Sharing out the kinetic energy in H₁₂¹¹⁺ as a bicapped pentagonal antiprism

Nuclei 1–5 (charge 1) are at height z = 0.24, 0.51 from the z axis, at azimuths 0°, 72°, …, 288°; nuclei 6–10 (charge 1) are at height z = −0.24, 0.51 from the z axis, at azimuths 36°, 108°, …, 324°; nucleus 11 (charge 1) is at (0,0,0.84); nucleus 12 (charge 1) is at (0,0,−0.84). They are held fixed. An electron in ℝ³, at distances r₁, …, r₁₂ from them, has H = −½Δ − 1/r₁ − … − 1/r₁₂ in atomic units. How well do fragments of fewer than 12 nuclei bound its ground energy E from below?

Bounds are rounded outwards (lower ones down, upper ones up). Gaps, and the percentages of them closed, come from the printed bounds.

The point group D₅d makes the sites within {1–10} and {11,12} equivalent. The distances are
site | to 1–10 | to 11,12
1 | 0.574 (×2), 0.5995 (×2), 0.955 (×2), 0.970 (×2), 1.13 | 0.787, 1.19
11 | 0.787 (×5), 1.19 (×5) | 1.68

If H is an average of Hamiltonians with charges on fewer sites, E is at least the average of their ground energies, since H's ground state is a trial state for each of these fragments. If each fragment's weight is shared among its images under D₅d, it's enough to match the total charges 10 on {1–10} and 2 on {11,12}. Single atoms do best with charge 12 each and the weights 5/6 and 1/6, which gives E ≥ −72. For more sites, a search with linear programs picks weights, and charges in steps of 0.5. Beyond pairs it skips some sets of sites, favouring the most spread out. Pairs are certified in spheroidal coordinates, larger fragments by Birman–Schwinger.

With nearest-neighbour pairs:
−½Δ − 6/r₁ − 6/r₆ (sites 0.574 apart) ≥ −30.71, weight 2/3
−½Δ − 6/r₁ − 6/r₁₁ (sites 0.787 apart) ≥ −26.68, weight 1/3
The charges add up: (2/3)(12) + (1/3)(6) = 10 on {1–10}; (1/3)(6) = 2 on {11,12}. So E ≥ −(2/3)(30.71) − (1/3)(26.68) ≥ −29.37.

With all pairs:
−½Δ − 6/r₁ − 6/r₈ (sites 1.13 apart) ≥ −23.57, weight 5/6
−½Δ − 6/r₁₁ − 6/r₁₂ (sites 1.68 apart) ≥ −21.60, weight 1/6
The charges add up: (5/6)(12) = 10 on {1–10}; (1/6)(12) = 2 on {11,12}. So E ≥ −(5/6)(23.57) − (1/6)(21.60) ≥ −23.25.

With triples:
−½Δ − 4/r₁ − 4/r₃ − 4/r₉ (sites 0.970, 0.955, 0.955 apart) ≥ −18.05, weight 1/2
−½Δ − 4/r₁ − 4/r₃ − 4/r₁₂ (sites 0.970, 1.19, 1.19 apart) ≥ −16.59, weight 1/2
The charges add up: (1/2)(12) + (1/2)(8) = 10 on {1–10}; (1/2)(4) = 2 on {11,12}. So E ≥ −(1/2)(18.05) − (1/2)(16.59) ≥ −17.32.

With quadruples:
−½Δ − 3.5/r₁ − 3.5/r₃ − 3/r₉ − 2/r₁₂ (sites 0.970, 0.955, 1.19, 0.955, 1.19, 0.787 apart) ≥ −16.27, weight 1
Its images average to H, so E ≥ −16.27.

All 12 nuclei together, with 17 Sturmian shells each, give −15.1924 ≤ E ≤ −15.1907 in 2.9 s. Gaps are measured from −15.1907.
fragments | site sets tried | lower | gap/(−E) | previous gap closed | added time
atoms | 2 | −72 | 374% | – | –
nearest-neighbour pairs | 2 | −29.37 | 93% | 75% | 0.1 s
all pairs | 8 | −23.25 | 53% | 43% | 0.4 s
triples | 4 | −17.32 | 14% | 74% | 11 s
quadruples | 4 | −16.27 | 7.1% | 49% | 18 s

By weight, the chosen pairs are 1.22 apart, against 0.880 over all 66 pairs. Searching again without one pair and its equivalents takes −23.25 to −24.17 for {1,8} and −23.45 for {11,12}. The pair bound lets each fragment choose its own state, with these uncertified moments:
state | ⟨−½Δ⟩ | ⟨1/r⟩ at 1–10 | ⟨1/r⟩ at 11,12
{1,8}, charges 6, 6 | 17.0 | 3.38 | –
{11,12}, charges 6, 6 | 17.9 | – | 3.29
all 12 | 3.2 | 1.61 | 1.16
On average they pay 17.2 of kinetic energy for 40.5 of attraction, where the real state pays 3.2 for 18.4.